The one-dimensional soft-Coulomb model of H₅⁺

Four electrons on a continuous line repel by w(r) = 1/√(r² + 1), in atomic units. Fixed nuclei of charges 1, 1, 1, 1 and 1 at x = −5.25, −2.75, −0.75, 3.25 and 5.25 attract each with v(x) = −1/√((x + 5.25)² + 1) − 1/√((x + 2.75)² + 1) − 1/√((x + 0.75)² + 1) − 1/√((x − 3.25)² + 1) − 1/√((x − 5.25)² + 1). E is the lowest singlet, and E′ the lowest triplet. Nuclear repulsion is not included.

Bounds, including those on v and orbital energies, are rounded outwards (lower ones down, upper ones up). Gaps come from the printed numbers.

Cutting the line at ±14 with Neumann conditions can only lower E, and v ≥ −0.388 outside. With one, two, three or four electrons out there, their repulsion dropped and the rest bounded as below, the energy is at least −4.672 − 0.388 = −5.060, −3.479 − 2 × 0.388 = −4.255, −1.920 − 3 × 0.388 = −3.084 or −4 × 0.388 = −1.552. So a lower bound for |x| < 14 holds on the whole line, up to −5.060.

At the nuclei, v(−5.25) = −1 − 1/√7.25 − 1/√21.25 − 1/√73.25 − 1/√111.25 = −1.800, v(−2.75) = −1/√7.25 − 1 − 1/√5 − 1/√37 − 1/√65 = −2.107, v(−0.75) = −1/√21.25 − 1/√5 − 1 − 1/√17 − 1/√37 = −2.071, v(3.25) = −1/√73.25 − 1/√37 − 1/√17 − 1 − 1/√5 = −1.971 and v(5.25) = −1/√111.25 − 1/√65 − 1/√37 − 1/√5 − 1 = −1.830. Inside the cuts, orbitals 1 to 6 have energies of at least −1.920, −1.739, −1.607, −1.381, −1.235, −0.974. Dropping w gives E ≥ −2 × 1.920 − 2 × 1.739 = −7.318.

A preliminary trial state gives E ≤ −5.45. Bazley's inequality w ≥ P[P(w + c)⁻¹P]⁻¹P − c holds for any projection P and shift c > 0. If P keeps the orbital products with energy under the cutoff −5.45 + 6c, all others stay at or above −5.45, and a finite matrix gives the bound. Projected singly, the pairs in the orbitals (1,1,2,2), even or odd under exchange, would trade means for harmonic means:
pair | number | ⟨w⟩ | 1/⟨1/(w + 0.05)⟩ − 0.05
(1,1) even | 1 | 0.637 | 0.537
(1,2) odd | 3 | 0.214 − 0.016 ≈ 0.198 | 0.178
(1,2) even | 1 | 0.214 + 0.016 ≈ 0.230 | 0.188
(2,2) even | 1 | 0.616 | 0.472
First order is about −7.318 + 0.637 + 3 × 0.198 + 0.230 + 0.616 ≈ −5.241. The cutoff −5.15 keeps 267 singlets and gives −5.469. The best trial state's main configurations in the first eight orbitals have these uncertified weights.
orbitals | energy | in that matrix's lowest state | in the best trial state
(1,1,2,2) | −2 × 1.920 − 2 × 1.739 = −7.318 | 0.6091 | 0.5988
(1,2,2,3) | −1.920 − 2 × 1.739 − 1.607 = −7.005 | 0.1531 | 0.1520
(1,2,2,4) | −1.920 − 2 × 1.739 − 1.381 = −6.779 | 0.0463 | 0.0476
(1,1,2,4) | −2 × 1.920 − 1.739 − 1.381 = −6.960 | 0.0431 | 0.0424
(1,2,2,5) | −1.920 − 2 × 1.739 − 1.235 = −6.633 | 0.0336 | 0.0345
(1,1,2,6) | −2 × 1.920 − 1.739 − 0.974 = −6.553 | 0.0217 | 0.0230
(2,2,3,3) | −2 × 1.739 − 2 × 1.607 = −6.692 | 0.0177 | 0.0183
all others | – | 0.0754 | 0.0834

Rayleigh–Ritz with walls at ±14 gives upper bounds, and gaps are relative to w's effect, 1.86.
c | cutoff | Neumann states | lower | upper | gap | time
0.05 | −5.15 | 267 | −5.4684 | −5.4611 | 0.39% | 0.10 s
0.2 | −4.25 | 911 | −5.4649 | −5.4625 | 0.13% | 0.44 s
So −5.4649 ≤ E ≤ −5.4625. Removing electrons in turn (the least spin is lowest, by Lieb–Mattis) leaves H₅²⁺ in [−4.67170, −4.67128], costing 0.79080 to 0.79362, then H₅³⁺ in [−3.47870, −3.47869], costing 1.19258 to 1.19301, then H₅⁴⁺ in [−1.91997, −1.91996], costing 1.55872 to 1.55874.

The same method encloses the other state.
state | bound without w (inside the cuts) | main orbitals and weight | lower | upper | minus E
lowest triplet | −7.186 | (1,2,2,3), 34% | −5.3776 | −5.3751 | [0.0849, 0.0898]

Moving the five nuclei gives:
spacings | nuclear repulsion | that plus E | E′ − E
1.5, 1, 3, 1 | 3.6687 | [−3.0390, −3.0340] | [0.2306, 0.2404]
2, 1.5, 3.5, 1.5 | 2.9086 | [−3.1104, −3.1068] | [0.1452, 0.1537]
2.5, 2, 4, 2 | 2.38977 | [−3.0752, −3.0727] | [0.0849, 0.0898]
3, 2.5, 4.5, 2.5 | 2.0216 | [−3.0033, −3.0002] | [0.0417, 0.0502]
4, 3.5, 5.5, 3.5 | 1.5408 | [−2.8600, −2.8585] | [0.0089, 0.0134]
So along this path the total has a local minimum between (1.5, 1, 3, 1) and (2.5, 2, 4, 2).